Casimir bounds for Fe₁₁Cr₄ as a 15-site fragment of the face-centred cubic lattice

Sites 1, 2, 8, 13 are Cr³⁺ (s = 3/2); sites 3…7, 9, 10, 11, 12, 14, 15 are Fe³⁺ (s = 5/2). H = Σ J Sᵢ·Sⱼ over 28 bonds (model values, cm⁻¹):
J = 60 on 3–9, 4–10, 5–6, 5–7, 5–11, 11–12, 12–14, 12–15
J = 30 on 1–5, 2–5, 8–12, 12–13
J = 20 on 1–3, 1–4, 2–6, 2–7, 3–5, 3–11, 4–5, 4–11, 8–9, 8–10, 9–11, 9–12, 10–11, 10–12, 13–14, 13–15
Bound E₀, the lowest of its 9.3×10¹⁰ energies, by splitting H into solvable pieces.

Bounds, including those in the coupled state's steps, are rounded outwards (lower ones down, upper ones up). Gaps, the slack and its shares come from the printed numbers.

If H is a sum of pieces, E₀ is at least the sum of their lowest eigenvalues. S(A) sums the spins on the sites A, so S(A)² = Σ s(s+1) + 2Σ Sᵢ·Sⱼ. Two such spins of sizes a and b, coupled to c (written a ⊗ b → c), have S(A)·S(B) = [c(c+1) − a(a+1) − b(b+1)]/2. Images are under the 16 symmetries generated by (3 4)(9 10), (14 15), (6 7) and (1 8)(2 13)(3 9)(4 10)(5 12)(6 14)(7 15).

Minimizing each bond, E₀ ≥ −8×20×(3/2)×(5/2 + 1) − 4×30×(3/2)×(5/2 + 1) − 8×20×(5/2)×(5/2 + 1) − 8×60×(5/2)×(5/2 + 1) = −7070. That would need S₅·S(1,2,3,4,6,7,11) = −2×5.25 − 5×8.75 = −54.25, below its minimum −41.25.

A star is a site with some of its neighbours. A linear program shares the couplings among stars:
  20 S₃·S(1,5,9,11) ≥ −20×(5/2)×(9 + 1) = −500; likewise S₄·S(1,5,10,11), S₉·S(3,8,11,12) and S₁₀·S(4,8,11,12)
  30 S₅·S(1,6,7,11) ≥ −30×(5/2)×(9 + 1) = −750; likewise S₁₂·S(8,11,14,15)
  30 S₅·S(2,6,7,11) ≥ −30×(5/2)×(9 + 1) = −750; likewise S₁₂·S(11,13,14,15)
  20 S₂·S(6,7) ≥ −20×(3/2)×(5 + 1) = −180; likewise S₁₃·S(14,15)
  20 S₃·S₉ ≥ −20×(5/2)×(5/2 + 1) = −175; likewise S₄·S₁₀
Pairs in several pieces get their full J: 3×20 = 60 on 3–9; 2×30 = 60 on 5–6, 5–11 (and pairs equivalent by symmetry). So E₀ ≥ −4×500 − 2×750 − 2×750 − 2×180 − 2×175 = −5710. No weights do better: ⟨Sᵢ·Sⱼ⟩ = −3.75 on 1–3, 1–5, 2–5; −4.5 on 2–6; −6.25 on 3–5, 3–11, 5–11; −8.75 on 3–9; −7.5 on 5–6 (and images) obeys all such inequalities at this energy. But it makes S(3,9,11)² = 26.25 + 2×(−8.75 − 2×6.25) = −16.25, below its minimum 0.75.

Adding triangles:
  45 S₅·S(6,7,11) ≥ −45×(5/2)×(15/2 + 1) = −956.25; likewise S₁₂·S(11,14,15)
  7.5 S(1,3,5)² ≥ 7.5×(1/2)×(3/2) = 5.625; likewise S(1,4,5)², S(8,9,12)² and S(8,10,12)²
  5 S₂·S(6,7) ≥ −5×(3/2)×(5 + 1) = −45; likewise S₁₃·S(14,15)
  7.5 S(2,5,6)² ≥ 7.5×(1/2)×(3/2) = 5.625; likewise S(2,5,7)², S(12,13,14)² and S(12,13,15)²
  5 S₃·S(1,9) ≥ −5×(5/2)×(4 + 1) = −62.5; likewise S₄·S(1,10), S₉·S(3,8) and S₁₀·S(4,8)
  2.5 S(3,5,11)² ≥ 2.5×(1/2)×(3/2) = 1.875; likewise S(4,5,11)², S(9,11,12)² and S(10,11,12)²
  7.5 S(3,9,11)² ≥ 7.5×(1/2)×(3/2) = 5.625; likewise S(4,10,11)²
  5 S₁₁·S(5,12) ≥ −5×(5/2)×(5 + 1) = −75
  35 S₃·S₉ ≥ −35×(5/2)×(5/2 + 1) = −306.25; likewise S₄·S₁₀
Pairs in several pieces get their full J: 15 + 5 = 20 on 1–3, 2–6, 3–5, 3–11; 2×15 = 30 on 1–5, 2–5; 35 + 15 + 2×5 = 60 on 3–9; 45 + 15 = 60 on 5–6; 45 + 3×5 = 60 on 5–11 (and pairs equivalent by symmetry). Subtract the squares' s(s+1) terms, 195×8.75 + 60×3.75 = 1931.25. So E₀ ≥ −2×956.25 + 4×5.625 − 2×45 + 4×5.625 − 4×62.5 + 4×1.875 + 2×5.625 − 75 − 2×306.25 − 1931.25 = −4807.5. Bicliques such as S(1,11)·S(3,4,5) gain nothing.

S(A)², S(B)² and S(A)·S(B) commute, so mixed pieces are solvable too, bonded or not:
  3 S(1,5)·S(3,4,11) + 3.3 S(1,5)² + 0.6 S(3,4,11)² is least at 3 ⊗ 15/2 → 9/2: 3×(−25.5) + 3.3×12 + 0.6×63.75 = 1.35 [2 images]
  11 S₅·S(1,3,4,11) + 2.3 S(1,3,4,11)² is least at 5/2 ⊗ 5 → 5/2: 11×(−15) + 2.3×30 = −96 [2 images]
  12.4 S₁·S(3,4,5) + 2 S(3,4,5)² is least at 3/2 ⊗ 9/2 → 3: 12.4×(−8.25) + 2×24.75 = −52.8 [2 images]
  20 S(2,5)·S(6,7) + 15 S(2,5)² is least at 4 ⊗ 5 → 1: 20×(−24) + 15×20 = −180 [2 images]
  2 S(3,4)·S(5,11) − 4.9 S(3,4)² + 3 S(5,11)² is least at 5 ⊗ 2 → 3: 2×(−12) − 4.9×30 + 3×6 = −153 [2 images]
  40 S₅·S(6,7,11) ≥ −40×(5/2)×(15/2 + 1) = −850; likewise S₁₂·S(11,14,15)
  12.2 S₁₁·S(3,9) + 30 S(3,9)² is least at 5/2 ⊗ 0 → 5/2: 12.2×0 + 30×0 = 0 [2 images]
  −7.6 S₁·S₁₁ ≥ −7.6×(3/2)×(5/2) = −28.5; likewise S₈·S₁₁
Pairs in several pieces get their full J: 12.4 + 4.6 + 3 = 20 on 1–3; 12.4 + 11 + 6.6 = 30 on 1–5; 4.6 + 3 − 7.6 = 0 on 1–11; 4.6 + 4 + 1.2 − 9.8 = 0 on 3–4; 11 + 4 + 3 + 2 = 20 on 3–5; 12.2 + 4.6 + 2 + 1.2 = 20 on 3–11; 40 + 20 = 60 on 5–6; 40 + 11 + 6 + 3 = 60 on 5–11 (and pairs equivalent by symmetry). Subtract the squares' s(s+1) terms, 41.2×3.75 + 178.4×8.75 = 1715.5. So E₀ ≥ 2×1.35 − 2×96 − 2×52.8 − 2×180 − 2×153 − 2×850 − 2×28.5 − 1715.5 = −4433.4.

Any state's mean energy bounds E₀ from above. A collinear state with 2, 3, 4, 5, 8, 12, 13 down frustrates 2–5, 3–5, 4–5, 8–12, 9–11, 10–11, 12–13 and gives −8×375 − 4×125 − 112.5 − 8×75 + 3×112.5 + 4×125 = −3375. In a coupled state Sᵢ acts as gᵢS(A) (projection theorem), with g = 1 at first. Joining A to B adds the energy K times the product S(A)·S(B), where K = Σ J gᵢgⱼ over the bonds between them:
  Align S(1,6,7) to 13/2: g = 3/13 for s = 3/2 and 5/13 for s = 5/2.
  Align S(14,15) to 5: g = 1/2.
  S(1,6,7) with S₂, 13/2 ⊗ 3/2 → 5: product (30 − 48.75 − 3.75)/2 = −11.25, K = 2×20×(5/13) = 200/13, energy −2250/13; g scales by (48.75 − 11.25)/30 = 5/4 and −1/4.
  S(1,2,6,7) with S₁₁, 5 ⊗ 5/2 → 15/2: product (63.75 − 30 − 8.75)/2 = 12.5, K = 0, energy 0; g scales by (30 + 12.5)/63.75 = 2/3 and 1/3.
  S(1,2,6,7,11) with S₅, 15/2 ⊗ 5/2 → 5: product (30 − 63.75 − 8.75)/2 = −21.25, K = 30×(5/26) + 30×(−1/6) + 2×60×(25/78) + 60×(1/3) = 770/13, energy −32725/26; g scales by (63.75 − 21.25)/30 = 17/12 and −5/12.
  S(1,2,5,6,7,11) with S(14,15), 5 ⊗ 5 → 10: product (110 − 30 − 30)/2 = 25, K = 0, energy 0; g scales by 1/2 and 1/2.
  S₄ with S₁₀, 5/2 ⊗ 5/2 → 0: product (0 − 8.75 − 8.75)/2 = −8.75, K = 60, energy −525.
  S(1,2,5,6,7,11,14,15) with S₁₃, 10 ⊗ 3/2 → 17/2: product (80.75 − 110 − 3.75)/2 = −16.5, K = 2×20×(1/4) = 10, energy −165; g scales by (110 − 16.5)/80.75 = 22/19 and −3/19.
  S₃ with S₉, 5/2 ⊗ 5/2 → 0: product (0 − 8.75 − 8.75)/2 = −8.75, K = 60, energy −525.
  S(1,2,5,6,7,11,13,14,15) with S₈, 17/2 ⊗ 3/2 → 10: product (110 − 80.75 − 3.75)/2 = 12.75, K = 0, energy 0; g scales by (80.75 + 12.75)/110 = 17/20 and 3/20.
  S(1,2,5,6,7,8,11,13,14,15) with S₁₂, 10 ⊗ 5/2 → 15/2: product (63.75 − 110 − 8.75)/2 = −27.5, K = 30×(3/20) + 60×(3179/13680) + 30×(−51/380) + 2×60×(187/760) = 10019/228, energy < −1208.4.
So E₀ ≤ −2250/13 − 32725/26 − 2×525 − 165 − 1208.4 < −3855.1, with S = 15/2 carried by S(1,2,5,6,7,8,11…15).

method | certified E₀ | relative gap to −4045.9
28 bonds | ≥ −7070.0 | 75%
+ 361 stars | ≥ −5710.0 | 41%
+ 14 triangles | ≥ −4807.5 | 19%
+ 20 bicliques | ≥ −4807.5 | 19%
16 pieces as above | ≥ −4433.4 | 9.6%
best mixed pieces found on pairs, ≤ 6 connected sites, stars or bicliques (0.7 s) | ≥ −4329.8 | 7.0%
SDP, ⟨O†O⟩ ≥ 0 for O linear in the spins (33 moments, <0.1 s) | ≥ −4974.3 | 23%
SDP, O quadratic (1141 moments, 1 s) | ≥ −4082.3 | 0.90%
collinear | ≤ −3375.0 | 17%
coupled | ≤ −3855.1 | 4.7%
matrix-product state (80 multiplets kept, S = 11/2, 12 s) | ≤ −4045.9 | 0

Uncertified ⟨Sᵢ·Sⱼ⟩, averaged over images, in the matrix-product state (coupled state in brackets): −3.26 (0.00) on 1–3, −1.63 (−4.11) on 1–5, 3.67 (3.62) on 2–5, −4.42 (−4.23) on 2–6, −1.13 (0.00) on 3–5, −7.88 (−8.75) on 3–9, −0.60 (0.00) on 3–11, −7.05 (−6.79) on 5–6, −6.47 (−6.74) on 5–11. The last split's slack, −4045.9 + 4433.4 = 387.5, divides among its pieces by how far their means in that state (from unrounded correlations) exceed their minima:
piece | mean | minimum | share with images
11 S₅·S(1,3,4,11) + 2.3 S(1,3,4,11)² | −47 | −96 | 25%
12.2 S₁₁·S(3,9) + 30 S(3,9)² | 37 | 0 | 19%
40 S₅·S(6,7,11) | −823 | −850 | 14%
2 S(3,4)·S(5,11) − 4.9 S(3,4)² + 3 S(5,11)² | −127 | −153 | 13%
20 S(2,5)·S(6,7) + 15 S(2,5)² | −161.5 | −180 | 10%
12.4 S₁·S(3,4,5) + 2 S(3,4,5)² | −38 | −52.8 | 8%
3 S(1,5)·S(3,4,11) + 3.3 S(1,5)² + 0.6 S(3,4,11)² | 12 | 1.35 | 5%
−7.6 S₁·S₁₁ | −18 | −28.5 | 5%
Rounding makes the shares total 99%.